Two electrons in a double well, in one dimension

Two electrons (ħ = m = 1) move in the continuum on the whole line, in the potential v(x) = −2.5/cosh²((x + 1.5)/0.75) − 2/cosh²((x − 1.5)/0.75). They have the softened Coulomb repulsion w(r) = 1/√(r² + 0.0625). E is the lowest singlet, and E′ the lowest triplet.

Bounds, including those on v, orbital energies and Onsager's cost, are rounded outwards (lower ones down, upper ones up). Gaps come from the printed numbers.

Cutting the line at ±7 with Neumann conditions can only lower E, and v ≥ −0.001 outside. With one or two electrons out there, their repulsion dropped and the rest bounded as below, the energy is at least −1.404 − 0.001 = −1.405 or −2 × 0.001 = −0.002. So a lower bound for |x| < 7 holds on the whole line, up to −1.405.

Inside the cuts, orbitals 1 to 5 have energies of at least −1.404, −1.043, −0.072, 0.029, 0.100. Dropping w gives E ≥ −2 × 1.404 = −2.808.

Onsager: w is positive definite, so the two electrons with countercharges 0.6 and 0.4 at −1.5 and 1.5 have energy ≥ 0, self-terms included. In place of their repulsion, v gains 0.6w(|x + 1.5|) + 0.4w(|x − 1.5|), at a cost of ½(2 + 0.6² + 0.4²)w(0) + 0.24w(3) ≤ 5.120. The new levels inside the cuts give E ≥ −2 × 0.061 − 5.120 = −5.242, worse than dropping w.

A preliminary trial state gives E ≤ −2.09. Bazley's inequality w ≥ P[P(w + c)⁻¹P]⁻¹P − c holds for any projection P and shift c > 0. If P keeps the orbital products with energy under the cutoff −2.09 + c, all others stay at or above −2.09, and a finite matrix gives the bound. For the orbitals (1,1) alone, ⟨w⟩ ≈ 1.893 would become 1/0.4631 − 0.7 ≈ 1.459 at c = 0.7. The cutoff −1.39 keeps (1,1), (1,2), (1,3) and (2,2), where 1/(w + 0.7) ≈ [[0.463, −0.099, 0.012, −0.024], [−0.099, 0.900, −0.073, 0.100], [0.012, −0.073, 0.768, −0.014], [−0.024, 0.100, −0.014, 0.489]]. From unrounded entries and orbital energies, H becomes [[−1.295, 0.235, −0.010, 0.060], [0.235, −1.976, 0.104, −0.226], [−0.010, 0.104, −0.862, 0.016], [0.060, −0.226, 0.016, −0.692]], which gives −2.097. The best trial state's main configurations in the first eight orbitals have these uncertified weights.
orbitals | energy | in that matrix's lowest state | in the best trial state (hard-wall orbitals)
(1,2) | −1.404 − 1.043 = −2.447 | 0.8828 | 0.8825
(1,1) | −2 × 1.404 = −2.808 | 0.0832 | 0.0777
(2,2) | −2 × 1.043 = −2.086 | 0.0270 | 0.0275
(1,3) | −1.404 − 0.072 = −1.476 | 0.0070 | 0.0083
(2,3) | −1.043 − 0.072 = −1.115 | left out | 0.0022
(1,5) | −1.404 + 0.100 = −1.304 | left out | 0.0007
(1,4) | −1.404 + 0.029 = −1.375 | left out | 0.0003
all others | – | under 0.0005 | 0.0008

Rayleigh–Ritz with walls at ±7 gives upper bounds, and gaps are relative to w's effect, 0.714.
c | cutoff | Neumann states | lower | upper | gap | time
0.7 | −1.39 | 4 | −2.097 | −2.085 | 1.7% | 20 ms
1.5 | −0.59 | 12 | −2.0946 | −2.0922 | 0.34% | 20 ms
3 | 0.91 | 36 | −2.09408 | −2.09362 | 0.064% | 30 ms
10 | 7.91 | 155 | −2.093914 | −2.093851 | 0.0088% | 40 ms
30 | 27.91 | 480 | −2.093893 | −2.093880 | 0.0018% | 0.21 s
So −2.093893 ≤ E ≤ −2.093880. The trial state has ⟨w⟩ ≈ 0.356 and largest natural occupations 1.168, 0.830, 0.001, under 0.001, with 1.01 and 0.99 electrons nearest to x = −1.5 and 1.5.

The same method encloses the other state.
state | bound without w (inside the cuts) | main orbitals and weight | lower | upper | minus E
lowest triplet | −2.447 | (1,2), 99% | −2.0885723 | −2.0885638 | [0.0053077, 0.0053292]

Other repulsions give:
w | E | E′ − E
0.1/√(r² + 0.0625) | [−2.62546, −2.62543] | [0.21617, 0.21622]
0.25/√(r² + 0.0625) | [−2.41928, −2.41923] | [0.06482, 0.06488]
0.5/√(r² + 0.0625) | [−2.28168, −2.28165] | [0.01729, 0.01733]
1.5/√(r² + 0.0625) | [−1.91993, −1.91990] | [0.00231, 0.00236]